Ranking 4 shapes of H₆⁵⁺

Shape I: Sites 1–6 are fixed in the xy plane at (0,0), (0,2), (2,0), (2,2), (3,1) and (5,1), with x in units of 1.4 and y in units of 1.4√3.
Shape II: Sites 1–6 are fixed in the xy plane at (0,0), (2,0), (3,1), (4,2), (5,1) and (7,1), with x in units of 1.4 and y in units of 1.4√3.
Shape III: Sites 1–6 are fixed in the xy plane at (0,2), (2,0), (2,2), (3,1), (4,2) and (6,2), with x in units of 1.4 and y in units of 1.4√3.
Shape IV: Sites 1–6 are fixed in the xy plane at (0,1), (1,0), (1,2), (2,1), (3,2) and (5,2), with x in units of 1.4 and y in units of 1.4√3.
Each site holds a proton. An electron in ℝ³ has H = −½Δ − Σ Zᵢ/rᵢ in atomic units, Zᵢ being the 6 charges and rᵢ its distances to them. How do I, II, III and IV rank by the ground energy E, and by E + U with the nuclear repulsion U?

Bounds are rounded outwards (lower ones down, upper ones up). Differences and the percentage come from the printed bounds.

First, each one's point group, its repulsion, and the upper bound from an atomic orbital exp(−Zᵢrᵢ) on the best site:
I (C₂v): U = 5/2.8 + 6/√23.52 + 2/5.6 + 2/√54.88 is in [3.65001, 3.65002]. Site 5 feels the potential 3/2.8 + 2/4.85 ≈ 1.48, and gives E ≤ −1.96.
II (Cs): U = 6/2.8 + 3/√23.52 + 2/5.6 + 3/√54.88 + 1/√101.92 is in [3.62260, 3.62261]. Site 3 feels the potential 3/2.8 + 1/4.85 + 1/5.6 ≈ 1.46, and gives E ≤ −1.94.
III (Cs): U = 6/2.8 + 3/√23.52 + 4/5.6 + 1/√54.88 + 1/8.4 is in [3.72976, 3.72977]. Site 4 feels the potential 3/2.8 + 2/4.85 ≈ 1.48, and gives E ≤ −1.96.
IV (Cs): U = 8/2.8 + 3/√23.52 + 2/5.6 + 2/√54.88 is in [4.10284, 4.10285]. Site 4 feels the potential 4/2.8 + 1/4.85 ≈ 1.63, and gives E ≤ −2.11.

By Lieb's monotonicity theorem, E can't fall if none of the 15 distances shrinks.
E(IV) ≤ E(II): sending IV's sites 1–6 to II's 2, 1, 3, 4, 5, 6 stretches R₁₄ from 2.8 to 5.6, R₂₄ from 2.8 to 7.41, R₂₅ from 5.6 to 7.41 and R₂₆ from 7.41 to 10.1.
E(IV) ≤ E(III): going from one to the other stretches R₁₂ from 2.8 to 5.6, R₁₄ from 2.8 to 4.85, R₁₅ from 4.85 to 5.6 and R₁₆ from 7.41 to 8.4.

Write E = −k²/2. Relative to −½Δ + k²/2, each k/rᵢ has the eigenvalue 1/n on the nth shell of Sturmians (hydrogen orbitals with exponent k) about its site. Raising these to 1/(N+1) past shell N can only strengthen the attraction, and dropping them only weaken it, so finite matrices enclose E (Birman–Schwinger). The table has these enclosures, and how many of the 6 pairs they order.
N | I | II | III | IV | by E | by E+U | time
2 | [−3.58, −1.07] | [−3.58, −1.13] | [−3.58, −1.15] | [−3.59, −1.26] | 0 | 0 | 0.2 s
4 | [−2.26, −1.64] | [−2.31, −1.64] | [−2.32, −1.71] | [−2.41, −1.89] | 0 | 0 | 0.2 s
6 | [−2.08, −1.93] | [−2.12, −1.88] | [−2.16, −2.00] | [−2.28, −2.13] | 2 | 3 | 0.4 s
8 | [−2.047, −2.002] | [−2.070, −1.999] | [−2.129, −2.085] | [−2.251, −2.211] | 5 | 3 | 0.9 s
10 | [−2.039, −2.016] | [−2.059, −2.029] | [−2.121, −2.098] | [−2.245, −2.227] | 5 | 5 | 3.2 s

N = 10 leaves open I/II in E, and I/III in E + U. The ground state is invariant under its point group, and the same shells give a floor ρ under the second invariant level. So an invariant Gaussian trial function with variance σ² has Temple's E ≥ ⟨H⟩ − σ²/(ρ − ⟨H⟩).
I: 284 functions (16 s) give E ≤ ⟨H⟩ ≤ −2.030166 and σ² ≤ 3.81×10⁻⁵; with ρ = −1.77, E(I) ≥ −2.030166 − 3.81×10⁻⁵/0.260166 ≥ −2.03032.
II: 492 functions (29 s) give E ≤ ⟨H⟩ ≤ −2.048582 and σ² ≤ 5.58×10⁻⁵; with ρ = −1.84, E(II) ≥ −2.048582 − 5.58×10⁻⁵/0.208582 ≥ −2.04885.
III: 492 functions (36 s) give E ≤ ⟨H⟩ ≤ −2.112645 and σ² ≤ 4.43×10⁻⁵; with ρ = −1.83, E(III) ≥ −2.112645 − 4.43×10⁻⁵/0.282645 ≥ −2.11281.

With the best bounds above, the differences in E are III − IV in [0.114, 0.133], II − III in [0.06379, 0.06423] and I − II in [0.01826, 0.01869]. So IV < III < II < I. The widest enclosure is 9.2% of the least difference between IV and I, 0.19668. Despite a smaller U, II binds the electron better than I. The single orbitals wrongly put I below II. The differences in E + U are III − II in [0.04292, 0.04338], I − III in [0.00256, 0.00291] and IV − I in [0.237, 0.257]. So II < III < I < IV. III beats I although its nuclei repel more.